Bottom of the lowest band, from local energies, in a body-centred tetragonal lattice with space group I4̄m2

A particle in the infinite continuum has H = −∇² + V, where

V = 0.1 C₁ − 0.2 C₂
C₁ = cos x cos z + cos y cos z
C₂ = cos x sin z − cos y sin z

The coordinates are the phases bᵢ·r of the conventional cell's reciprocal basis, so ∇² = ∂x² + ∂y² + 0.25∂z², with energies in units of ħ²b₁²/2m. Reciprocal vectors G = (h, j, l) have integer entries with h + j + l even, and |G|² = h² + j² + 0.25l². Bound the least energy E₀, which is measured from V's mean.

Bounds are rounded outwards (lower ones down, upper ones up). Percentages come from the printed numbers.

Term by term V ≥ −(0.1×2 + 0.2×2) = −0.6, and subdividing the cell proves V ≥ v = −0.401. To improve on E₀ ≥ −0.401, write H = (∇ + ∇S)†·(∇ + ∇S) + ε, with S real and periodic. Here ε = V + ∇²S − |∇S|² is the local energy of exp(−S). The first term is nonnegative and annihilates exp(−S), so min ε ≤ E₀ ≤ max ε (Barta).

Build S from C₁ and C₂. Each symmetrized wave C below has −∇²C = tC, so its coefficient in ∇Cᵢ·∇Cⱼ is that in CᵢCⱼ times (tᵢ + tⱼ − t)/2.

wave | t | size at most
C₁ | 1.25 | 2
C₂ | 1.25 | 2
C₃ = cos 2z | 1 | 1
C₄ = cos x cos y | 2 | 1
C₅ = cos x cos y cos 2z | 3 | 1
C₆ = cos 2x + cos 2y | 4 | 2
C₇ = cos 2x cos 2z + cos 2y cos 2z | 5 | 2
C₈ = cos 2x sin 2z − cos 2y sin 2z | 5 | 2

C₁² = 1/2 + (1/2) C₃ + C₄ + C₅ + (1/4) C₆ + (1/4) C₇, so |∇C₁|² = 5/8 + (3/8) C₃ + (1/4) C₄ − (1/4) C₅ − (3/16) C₆ − (5/16) C₇
C₁C₂ = (1/4) C₈, so ∇C₁·∇C₂ = −(5/16) C₈
C₂² = 1/2 − (1/2) C₃ − C₄ + C₅ + (1/4) C₆ − (1/4) C₇, so |∇C₂|² = 5/8 − (3/8) C₃ − (1/4) C₄ − (1/4) C₅ − (3/16) C₆ + (5/16) C₇

For S = s₁C₁ + s₂C₂, ε has mean −0.625 s₁² − 0.625 s₂², and its terms include C₁ times 0.1 − 1.25 s₁ and C₂ times −0.2 − 1.25 s₂.

The coefficients 0.08 and −0.16 would make ∇²S cancel V. Taking just that, S = 0.08 C₁ − 0.16 C₂ gives
ε = −0.02 + 0.0072 C₃ + 0.0048 C₄ + 0.008 C₅ + 0.006 C₆ − 0.006 C₇ − 0.008 C₈.
The waves add up to at most 0.06000 in size, so E₀ ≥ −0.0800.

Tuned for the true minimum, S = 0.072 C₁ − 0.15 C₂ gives
ε = −0.0173025 + 0.01 C₁ − 0.0125 C₂ + 0.0064935 C₃ + 0.004329 C₄ + 0.006921 C₅ + 0.00519075 C₆ − 0.00541125 C₇ − 0.00675 C₈.
At (π/2, π/2, π/2), ε ≈ −0.0450, and subdivision proves −0.0485 ≤ ε ≤ 0.026 everywhere.

Since min ε is concave in S, it can be maximized numerically, and then proved by subdivision. The listed waves join S in order of their terms' sizes in the last ε above. The shortfall is measured from the upper end of −0.0199271 ≤ E₀ ≤ −0.0199270, which Ritz's method and a Schur complement give in 777 fully symmetric functions (the ground state is positive, so it has that symmetry).

waves in S | rounded coefficients of C₁, C₂ | E₀ ≥ | relative shortfall | time
C₁ and C₂ | 0.072, −0.15 | −0.0484 | 143% | 61 ms
+ C₇, C₈ | 0.076, −0.16 | −0.0309 | 55% | 0.3 s
+ C₃, C₄, C₅, C₆ | 0.078, −0.16 | −0.0218 | 9.4% | 0.5 s
+ 8 more from the previous row's ε | 0.079, −0.16 | −0.02076 | 4.2% | 0.4 s
+ 16 more from the previous row's ε | 0.079, −0.16 | −0.019962 | 0.18% | 2.8 s

Add one wave to C₁ and C₂ and optimize again. C₃ with a rounded coefficient of 0.011 gives E₀ ≥ −0.0375 (removing 38% of the shortfall), C₆ with 0.0015 gives −0.0373 (39%) and C₇ with −0.0013 gives −0.0357 (45%). C₄, C₅ and C₈ each remove little or nothing.

Second-order perturbation theory gives −0.1²×(1/2)/1.25 − 0.2²×(1/2)/1.25 ≈ −0.02000, which is provably too low, by about 0.37% of |E₀|.